A sum of squares for two coupled anharmonic coordinates

(a) A particle in two dimensions has H = −∇² + V with V = 2x⁴ + x²y²/2 + y⁴/2 + x²/2 (ħ²/2m = 1). E₀ is its lowest energy. Enclose E₀ between a sum of squares and a Gaussian.
(b) As in (a), with V = 2x⁴ + x²y²/2 + 2y⁴ + x²/2.
(c) As in (a), with V = 2x⁴ + x²y²/2 + 9y⁴ + x²/2.

Bounds are rounded outwards (lower ones down, upper ones up). Gaps and percentages come from the rounded numbers as printed.

(a) For any real vector field W, H = ΣAᵢ†Aᵢ + U with Aᵢ = ∂ᵢ + Wᵢ and U = V + div W − |W|². So E₀ ≥ min U.

W = (x, y) has div W = 2 and |W|² = x² + y², so
  U = 2x⁴ + x²y²/2 + y⁴/2 − x²/2 − y² + 2
    = 2(x² + y²/8 − 1/8)² + (15/32)(y² − 1)² + 3/2
and E₀ ≥ 3/2 = 1.5.

W = (3x/2, y) has div W = 5/2 and |W|² = 9x²/4 + y², so
  U = 2x⁴ + x²y²/2 + y⁴/2 − 7x²/4 − y² + 5/2
    = 2(x² + y²/8 − 7/16)² + (15/32)(y² − 5/6)² + 43/24
and E₀ ≥ 43/24 > 1.79.

Upper bound. Let ψ² be Gaussian with variances (α, β) and mean 0, so that its kinetic energy is 1/(4α) + 1/(4β). Here ⟨V⟩ = 6α² + αβ/2 + 3β²/2 + α/2. With α = 1/4 and β = 1/2, E₀ ≤ (1 + 1/2) + (3/8 + 1/16 + 3/8 + 1/8) = 39/16 < 2.44.

So 1.79 ≤ E₀ ≤ 2.44, a gap of 27% of the zero-point energy. Numerically (uncertified) E₀ ≈ 2.376. On the same scale the lower bounds 1.50 and 1.79 miss it by 37% and 25%, and the upper by 2.7%.

(b) W = (3x/2, 3y/2) has div W = 3 and |W|² = 9x²/4 + 9y²/4, so
  U = 2x⁴ + x²y²/2 + 2y⁴ − 7x²/4 − 9y²/4 + 3
    = 2(x² + y²/8 − 7/16)² + (63/32)(y² − 65/126)² + 1055/504
and E₀ ≥ 1055/504 > 2.09.

Upper bound. Here ⟨V⟩ = 6α² + αβ/2 + 6β² + α/2. With α = 1/4 and β = 1/4, E₀ ≤ (1 + 1) + (3/8 + 1/32 + 3/8 + 1/8) = 93/32 < 2.91.

So 2.09 ≤ E₀ ≤ 2.91, a gap of 29% of the zero-point energy. Numerically (uncertified) E₀ ≈ 2.850. On the same scale the lower bound misses it by 27%, and the upper by 2.1%.

(c) W = (3x/2, 3y/2) has div W = 3 and |W|² = 9x²/4 + 9y²/4, so
  U = 2x⁴ + x²y²/2 + 9y⁴ − 7x²/4 − 9y²/4 + 3
    = 2(x² + y²/8 − 7/16)² + (287/32)(y² − 65/574)² + 5745/2296
and E₀ ≥ 5745/2296 > 2.502.

W = (3x/2, 2y) has div W = 7/2 and |W|² = 9x²/4 + 4y², so
  U = 2x⁴ + x²y²/2 + 9y⁴ − 7x²/4 − 4y² + 7/2
    = 2(x² + y²/8 − 7/16)² + (287/32)(y² − 121/574)² + 3121/1148
and E₀ ≥ 3121/1148 > 2.718.

Upper bound. Here ⟨V⟩ = 6α² + αβ/2 + 27β² + α/2. With α = 1/4 and β = 1/6, E₀ ≤ (1 + 3/2) + (3/8 + 1/48 + 3/4 + 1/8) = 181/48 < 3.771.

So 2.718 ≤ E₀ ≤ 3.771, a gap of 28% of the zero-point energy. Numerically (uncertified) E₀ ≈ 3.7045. On the same scale the lower bounds 2.502 and 2.718 miss it by 32% and 27%, and the upper by 1.8%.